A quantum dot of 14 unit cubes in three layers

Layer 1:
· · A ·
B C D E
F G H ·
· · · ·

Layer 2:
· · · ·
· I · ·
· J K ·
· L M ·

Layer 3:
· · · ·
· · · ·
· N · ·
· · · ·

Layers are stacked along z, with x to the right and y up the page. Bound the lowest eigenvalue λ of the continuum −∇² in the union of A to N, with ψ = 0 on its surface. Where is the coarse lower bound's slack?

Bounds are rounded outwards (lower ones down, upper ones up). Gaps come from the printed bounds.

Enlarging the dot lowers λ, so the enclosing 4×4×3 box gives λ ≥ π²(1/16 + 1/16 + 1/9) ≥ 2.330. The ball of the same volume 14, with a radius just under 1.4952, lies lower too (Faber–Krahn), so λ ≥ π²/1.4952² ≥ 4.414. Along a wall-to-wall chord of length ℓ, the kinetic energy is at least π²/ℓ² per unit probability. Summed over the axis-parallel chords through a point, 1/ℓ² is 1/9 + 1/9 + 1/4 = 17/36 in G, H and J; 1/16 + 1/4 + 1/4 = 9/16 in C; 1/4 + 1/4 + 1/4 = 3/4 in K; 1/16 + 1/9 + 1 = 169/144 in D; 1/16 + 1/4 + 1 = 21/16 in B; 1/9 + 1/4 + 1 = 49/36 in F, I and L; and no less in A, E, M and N. So λ ≥ 17π²/36 ≥ 4.660.

A plane section, which costs at least its own lowest level (certified separately), can replace two of the chords. Each cube then pays for its section and for the chord normal to it.

normal | sections and their lower bounds | a cheapest cube | λ ≥
x | CGIJLN 4.31; ADHKM 8.51; BF 12.33; E 19.73 | C: 4.31 + π²/16 | 4.92
y | FGHJKN 4.47; BCDEI 8.03; LM 12.33; A 19.73 | H: 4.47 + π²/9 | 5.56
z | ABCDEFGH 3.35; IJKLM 4.69; N 19.73 | G: 3.35 + π²/9 | 4.44

The inscribed 3×2×1 box BCDFGH gives λ ≤ 49π²/36 ≤ 13.44. A better trial state mixes the normalized ground states of four boxes, each extended by zero: u₁ on BCDFGH (3×2×1, level 13.44), u₂ on CGIJ (1×2×2, level 14.81), u₃ on GHJK (2×1×2, level 14.81) and u₄ on JKLM (2×2×1, level 14.81). Where they overlap, (∫uᵢuⱼ, ∫∇uᵢ·∇uⱼ) is (0.429, 2.60) for u₁u₂; (0.291, 1.77) for u₁u₃; (0.360, 2.67) for u₂u₃ and u₃u₄; (0.114, 0.283) for u₂u₄. These are rounded to the safe side, and ψ = 10u₁ + 8u₂ + 7u₃ + 4u₄ has ∫ψ² ≥ 406.156 and ∫|∇ψ|² ≤ 4384.962, so λ ≤ 10.80.

Hersch's method gives each shared face its own number p, and adds p∫ψ² over that face to the energy on one side and −p∫ψ² on the other, which changes nothing in total. Each cube then separates into intervals with these Robin coefficients at their ends (∞ at walls), and λ is at least the lowest cube's level. The table gives each interval's two coefficients and its ground state, with rounded constants and coordinates measured within the cube, and adds up the exact levels, each rounded down.

cube | x ends: ground state | y | z | level ≥
A | (∞, ∞): sin(πx) | (−3.4, ∞): sinh(3.39(1−y)) | (∞, ∞): sin(πz) | 9.86 − 11.51 + 9.86 = 8.21
B | (∞, −2): sinh(1.92x) | (−0.2, ∞): sin(1.43(1−y)) | (∞, ∞): sin(πz) | −3.67 + 2.05 + 9.86 = 8.24
C | (2, 1): cos(1.51x − 0.92) | (−0.5, ∞): sin(1.17(1−y)) | (∞, 1.2): sin(2.09z) | 2.27 + 1.35 + 4.37 = 7.99
D | (−1, 3.4): sinh(0.751(1−x) + 0.22) | (−1.2, 3.4): sinh(1.06(1−y) + 0.32) | (∞, ∞): sin(πz) | −0.57 − 1.12 + 9.86 = 8.17
E | (−3.4, ∞): sinh(3.39(1−x)) | (∞, ∞): sin(πy) | (∞, ∞): sin(πz) | −11.51 + 9.86 + 9.86 = 8.21
F | (∞, −2.2): sinh(2.14x) | (∞, 0.2): sin(1.69y) | (∞, ∞): sin(πz) | −4.58 + 2.85 + 9.86 = 8.13
G | (2.2, 0.5): sin(1.37x + 0.56) | (∞, 0.5): sin(1.84y) | (∞, 0.2): sin(1.69z) | 1.86 + 3.37 + 2.85 = 8.08
H | (−0.5, ∞): sin(1.17(1−x)) | (∞, 1.2): sin(2.09y) | (∞, −0.1): sin(1.50z) | 1.35 + 4.37 + 2.26 = 7.98
I | (∞, ∞): sin(πx) | (−1.4, ∞): sinh(1.14(1−y)) | (−1.2, ∞): sinh(0.790(1−z)) | 9.86 − 1.31 − 0.63 = 7.92
J | (∞, 1): sin(2.03x) | (2.2, 1.4): cos(1.64y − 0.93) | (−0.2, 3.4): sin(1.08(1−z) + 0.31) | 4.11 + 2.68 + 1.16 = 7.95
K | (−1, ∞): (1−x) | (2.1, ∞): sin(2.31(1−y)) | (0.1, ∞): sin(1.63(1−z)) | 5.33 + 2.66 = 7.99
L | (∞, 0.1): sin(1.63x) | (∞, −2.2): sinh(2.14y) | (∞, ∞): sin(πz) | 2.66 − 4.58 + 9.86 = 7.94
M | (−0.1, ∞): sin(1.50(1−x)) | (∞, −2.1): sinh(2.03y) | (∞, ∞): sin(πz) | 2.26 − 4.12 + 9.86 = 8.00
N | (∞, ∞): sin(πx) | (∞, ∞): sin(πy) | (−3.4, ∞): sinh(3.39(1−z)) | 9.86 + 9.86 − 11.51 = 8.21

Hence λ ≥ 7.92, set by I, which beats the planes' 5.56. Subdividing tightens this. Each row below uses the optimal p on its grid for the lower bound, and Rayleigh–Ritz with piecewise triquadratic functions for the upper one. Graded parts grow as 1:3:5 from both ends.

parts per side | numbers p | functions | lower | upper | gap/upper | time
1 | 18 | 37 | 8.02 | 9.52 | 16% | 10 ms
2 equal | 240 | 555 | 8.39 | 9.30 | 9.8% | 60 ms
4 equal | 2304 | 5719 | 8.76 | 9.21 | 4.9% | 0.6 s
4 graded | 2304 | 5719 | 8.87 | 9.18 | 3.4% | 0.6 s
6 graded | 8208 | 20867 | 9.00 | 9.16 | 1.7% | 3.8 s

With undivided cubes, the best p makes all 14 levels equal, and their Lagrange multipliers act as probabilities. On the best trial state the 14 inequalities have a total slack of 9.16 − 8.02 ≈ 1.1. The shares, uncertified, are:

cube | multiplier | trial probability | slack
G | 22.0% | 26.9% | 17.2%
J | 24.6% | 22.9% | 29.4%
C | 14.2% | 15.9% | 12.9%
H | 10.2% | 10.3% | 13.8%
K | 11.1% | 8.6% | 13.2%
I | 5.3% | 5.2% | 4.0%
D | 4.4% | 3.8% | 4.2%
F | 1.6% | 1.7% | 1.4%
L | 2.3% | 1.7% | 1.3%
B | 1.4% | 1.4% | 0.9%
M | 2.2% | 1.2% | 0.9%
N | 0.6% | 0.3% | 0.7%
the other two together | 0.1% | 0.1% | 0.1%